Relaxation rate of a facilitated spin chain with a softened constraint

In equilibrium the sites of an infinite chain independently hold 0 or 1, with probabilities 1/2 and 1/2. Site i is redrawn at rate 1 if at least one of the sets {i + 1} and {i + 2} holds only 1's, and at rate 1/10 otherwise. Bound the generator's gap Δ.

All bounds are rounded outwards (lower ones down, upper ones up). The percentage width comes from the printed bounds, as does the percentage after “at least”, which is rounded down.

Minus the generator is H = Σhᵢ, where hᵢ = g(1 − average over site i), and the rate g depends on the context, which is written with a dot for that site. Comparison with independent sites gives Δ ≥ 1/10.

On 2 free sites (in parentheses) between fixed ones, the nonzero blocks of H are
(00,01,10,11)00: [[2,−1,−1,0], [−1,11,0,−10], [−1,0,2,−1], [0,−10,−1,11]]/20, characteristic polynomial x(10x − 1)(200x² − 240x + 31), eigenvalues 0, 1/10, (12 − √82)/20, (12 + √82)/20
(00,01,10,11)01: [[11,−10,−1,0], [−10,20,0,−10], [−1,0,11,−10], [0,−10,−10,20]]/20, characteristic polynomial x(x − 1)(20x² − 42x + 13), eigenvalues 0, (21 − √181)/20, 1, (21 + √181)/20
(00,01,10,11)10 (and 1 more with this spectrum): [[2,−1,−1,0], [−1,2,0,−1], [−1,0,2,−1], [0,−1,−1,2]]/2, eigenvalues 0, 1 (×2), 2

On 3 free sites, the slowest blocks of H are
(000,001,010,011,100,101,110,111)00: [[3,−1,−1,0,−1,0,0,0], [−1,21,0,−10,0,−10,0,0], [−1,0,12,−1,0,0,−10,0], [0,−10,−1,21,0,0,0,−10], [−1,0,0,0,3,−1,−1,0], [0,−10,0,0,−1,21,0,−10], [0,0,−10,0,−1,0,12,−1], [0,0,0,−10,0,−10,−1,21]]/20, eigenvalues 0, 1/10, (12 − √82)/20, 0.195, 1.03, …
(000,001,010,011,100,101,110,111)01: [[12,−10,−1,0,−1,0,0,0], [−10,30,0,−10,0,−10,0,0], [−1,0,21,−10,0,0,−10,0], [0,−10,−10,30,0,0,0,−10], [−1,0,0,0,12,−10,−1,0], [0,−10,0,0,−10,30,0,−10], [0,0,−10,0,−1,0,21,−10], [0,0,0,−10,0,−10,−10,30]]/20, characteristic polynomial x(x − 1)(20x² − 42x + 13)(800x⁴ − 4960x³ + 10444x² − 8576x + 2175), eigenvalues 0, (21 − √181)/20, 0.456, 1, 1.18, …

A short certificate, checked exactly, is M = 0.15{h₁,h₂} + 0.85{h₂,h₃} + {h₁,h₃} + ΣᵢΣ_P aᵢ(P) g(P) Pᵢ ≥ 0, where h = Σg(P) P, with one projector P for each context:
context | g | a₁, a₂, a₃ | g − Σa
·00 | 1/10 | −0.03, −0.05, 0.01 | 0.17
·01 | 1 | 0.85, −0.43, 0.41 | 0.17
·10 | 1 | 0.05, 0.55, 0.23 | 0.17
·11 | 1 | −0.2, 0.8, 0.23 | 0.17
The anticommutators have total weight 1 at each distance up to 2, as in H², and farther terms commute and have products ≥ 0. So the translates of M add up to at most H² − 0.17H, and Δ ≥ 0.17.

Upper bounds. A test function Σₓe^(ikx)uₓ gives Δ ≤ f/S, its Dirichlet form over its variance, per site. Below, [w] is 1 where the string w occurs and 0 elsewhere. For u = [00000] at k = 0, f sums probability × rate × |change|² over one direction of each move that contributes: 0000(1→0)0000 1/512 × 1/20 × 25; 0000(1→0)0001 1/512 × 1/20 × 16; 0000(1→0)001 1/256 × 1/20 × 9; 0000(1→0)01 1/128 × 1/2 × 4; 0000(1→0)1 1/64 × 1/2 × 1; 1000(1→0)0000 1/512 × 1/20 × 16; 1000(1→0)0001 1/512 × 1/20 × 9; 1000(1→0)001 1/256 × 1/20 × 4; 1000(1→0)01 1/128 × 1/2 × 1; 100(1→0)0000 1/256 × 1/20 × 9; 100(1→0)0001 1/256 × 1/20 × 4; 100(1→0)001 1/128 × 1/20 × 1; 10(1→0)0000 1/128 × 1/20 × 4; 10(1→0)0001 1/128 × 1/20 × 1; 1(1→0)0000 1/64 × 1/20 × 1. S is the Fourier sum of the covariances at all distances. The best few distinct bounds from each length of string, with k the best multiple of π/2 or π/3 for each u:
u | mean | covariance at distance 0, 1, … | k | S | f | Δ ≤
[0] | 1/2 | 1/4 | 0 | 1/4 | 31/160 | 31/40
[00] | 1/4 | 3/16, 1/16 | 0 | 5/16 | 15/64 | 3/4
[01] | 1/4 | 3/16, −1/16 | π | 5/16 | 111/320 | 111/100
[000] | 1/8 | 7/64, 3/64, 1/64 | 0 | 15/64 | 17/128 | 17/30
[100] | 1/8 | 7/64, −1/64, −1/64 | π/2 | 9/64 | 59/640 | 59/90
[0000] | 1/16 | 15/256, 7/256, 3/256, 1/256 | 0 | 37/256 | 3/40 | 96/185
[00000] | 1/32 | 31/1024, 15/1024, 7/1024, 3/1024, … | 0 | 83/1024 | 43/1024 | 43/83
[000000] | 1/64 | 63/4096, 31/4096, 15/4096, 7/4096, … | 0 | 177/4096 | 477/20480 | 159/295
Optimizing u on 2, 3, 7, 9 sites (2, 4, 64, 256 parameters, 0.4 s) gives Δ ≤ 0.715, 0.531, 0.435, 0.4308.

Lower bounds. Let εₘ be the least nonzero level of m consecutive terms with the worst fixed boundary. Terms more than 2 apart commute, so their products are ≥ 0, and ‖h‖ ≤ 1. Squaring the block and adding its translates, as Knabe did, then gives Δ ≥ (mεₘ − 2²)/(m − 2), which no length below makes positive. More flexibly, a semidefinite program makes Σᵢⱼhᵢhⱼ/(m − |i − j|) − γΣhᵢ/m + Y⊗1 − 1⊗Y ≥ 0 on the block, where Y acts on the excited states of m − 1 terms, within each class of strings that they connect. Over all translates Y cancels and only distant products are missing, so H² ≥ γH and Δ ≥ γ.
m | largest matrix | εₘ ≥ | that boundary | unknowns in Y | γ | seconds
3 | 8 | 1/10 | …00 | 24 | 0.194 | 0.02
4 | 16 | 1/10 | …00 | 112 | 0.313 | 0.03
5 | 32 | 1/10 | …00 | 480 | 0.380 | 0.1
6 | 64 | 1/10 | …00 | 1984 | 0.413 | 2
7 | 128 | 0.099999 | …00 | 8064 | 0.4244 | 55
8 | 256 | 0.099999 | …00 | – | not run | 0.1

What mattered at m = 6. Each version of that inequality is limited by a worst block state (uncertified), whose products at distance 0, 1, … add up to about the best γ, in units of its energy. With Y = 0 it has ≈0, ≈0, ≈0, ≈0, ≈0, 100% of its energy on successive terms, whereas Y forces equal shares.
version | % of its energy in the leading contexts | products by distance | γ
Y = 0 | ·00: 100 | 0.1000, ≈0, ≈0, ≈0, ≈0, ≈0 | 0.0999
no products beyond distance 2 | ·00: 88, ·01: 7, ·10: 4, ·11: 1 | 0.208, 0.047, −0.015 | 0.239
full | ·00: 49, ·01: 31, ·10: 12, ·11: 8 | 0.558, −0.001, −0.242, 0.050, 0.034, 0.015 | 0.413

So 0.4244 ≤ Δ ≤ 0.4308, a width of 1.5% of the upper bound. The level ε₈ ≤ 0.100001, with ≈0, ≈0, ≈0, ≈0, ≈0, ≈0, ≈0, 100% of its energy on successive terms, lies at least 76% below Δ: the ends put it inside the bulk gap.